The 1¹S → 2¹P oscillator strength of Fe²⁴⁺, enclosed

Fe²⁴⁺ has H = −½∇₁² − ½∇₂² − 26/r₁ − 26/r₂ + 1/r₁₂, in atomic units, in the continuum, with a fixed nucleus. ψ is its lowest ¹S state, 1¹S. ψ′ is the m = 0 member of the lowest odd ¹P level, ω higher. Bound T = |⟨ψ′|z₁ + z₂|ψ⟩| and f = 2ωT², using Hylleraas trial functions φ: exponentials times polynomials in r₁, r₂ and r₁₂, integrated in interval arithmetic. Bounds are rounded outwards. Widths are taken from the printed bounds; other table entries, intermediate steps and diagnostics use unrounded values.

As an exception, the bounds on f use the printed ones on T. The table's sines and the margin on T are rounded up, Temple's L and the floor β down, and the share of the total strength outwards.

Dropping the repulsion lowers every level, so the second ¹S level of Fe²⁴⁺ is above the bare 1s2s energy, β = −338(1 + 1/4) = −845/2 = −422.5. The 252-term function has the energy U = −659.907333202 and variance 0.002142, so Temple gives L = U − 0.002142/237.4 ≈ −659.90734223. φ = exp(−ζ(r₁ + r₂)), with ζ = 411/16, has E = −ζ² ≈ −659.847656, so by Eckart its angle to the 1¹S state has tan θ ≤ τ = √((E − L)/(β − E)) = √(0.059686/237.35) ≈ 0.01586.

Likewise the second ¹P level of Fe²⁴⁺ is above the bare 1s3p energy, β = −338(1 + 1/9) = −3380/9 ≈ −375.56. The 286-term function has the energy U = −415.89942429 and variance 0.00104, so Temple gives L = U − 0.00104/40.34 ≈ −415.8994501. φ′ = z₂ exp(−26r₁ − 12.5r₂) + (1 ↔ 2) has E ≈ −415.888971, so by Eckart its angle to the 2¹P state has tan θ′ ≤ τ′ = √((E − L)/(β − E)) = √(0.010480/40.333) ≈ 0.01612.

So ω lies in [244.007883, 244.007918]. Let s and s′ be the sines of the two angles, and t the trial functions' matrix element. Replacing ψ′ by φ′ costs at most s′‖(z₁ + z₂)ψ‖, which is below s′/√ω by the Thomas–Reiche–Kuhn sum rule. Replacing ψ by φ then costs s times the rest of (z₁ + z₂)φ′ among the S states, at most D = √(⟨R²⟩/3 − t²) in φ′, where R is the sum of the two position vectors. For the pair above, t = 0.0400768 and D = √(0.0539732/3 − 0.0400768²) ≈ 0.1280. So T is within 0.0161/15.62 + 0.0159×0.1280 ≈ 0.00307 of t cos θ cos θ′, in [0.0370, 0.0432].

terms | seconds | s | s′ | t | D | T | f
1/1 | 1.3 (mostly shared set-up) | 0.0159 | 0.0162 | 0.040077 | 0.128 | [0.0370, 0.0432] | [0.668, 0.911]
3/4 | 0.20 | 0.00694 | 0.0107 | 0.039984 | 0.128 | [0.0384, 0.0416] | [0.719, 0.845]
7/10 | 0.28 | 0.00199 | 0.00549 | 0.040303 | 0.128 | [0.0396, 0.0410] | [0.765, 0.821]
13/20 | 0.40 | 0.000942 | 0.00283 | 0.040245 | 0.128 | [0.03994, 0.04055] | [0.778, 0.803]
22/35 | 0.74 | 0.000516 | 0.00162 | 0.040258 | 0.128 | [0.04008, 0.04043] | [0.783, 0.798]
50/84 | 3.9 | 0.000212 | 0.000822 | 0.040256 | 0.128 | [0.04017, 0.04034] | [0.7874, 0.7942]
95/165 | 9.8 | 0.000198 | 0.000803 | 0.040255 | 0.128 | [0.04017, 0.04034] | [0.7874, 0.7942]
252/286 | 37 | 0.000195 | 0.000800 | 0.040255 | 0.128 | [0.04017, 0.04034] | [0.7874, 0.7942]

The last f is 0.86% of its middle wide, with 67% of the error from the P state, which is 40.3 below its β. The line holds 39.3 to 39.8% of the total strength of 2. Without the repulsion, T would be 256/(243×26) = 0.04052, so the repulsion multiplies it by [0.9913, 0.9956].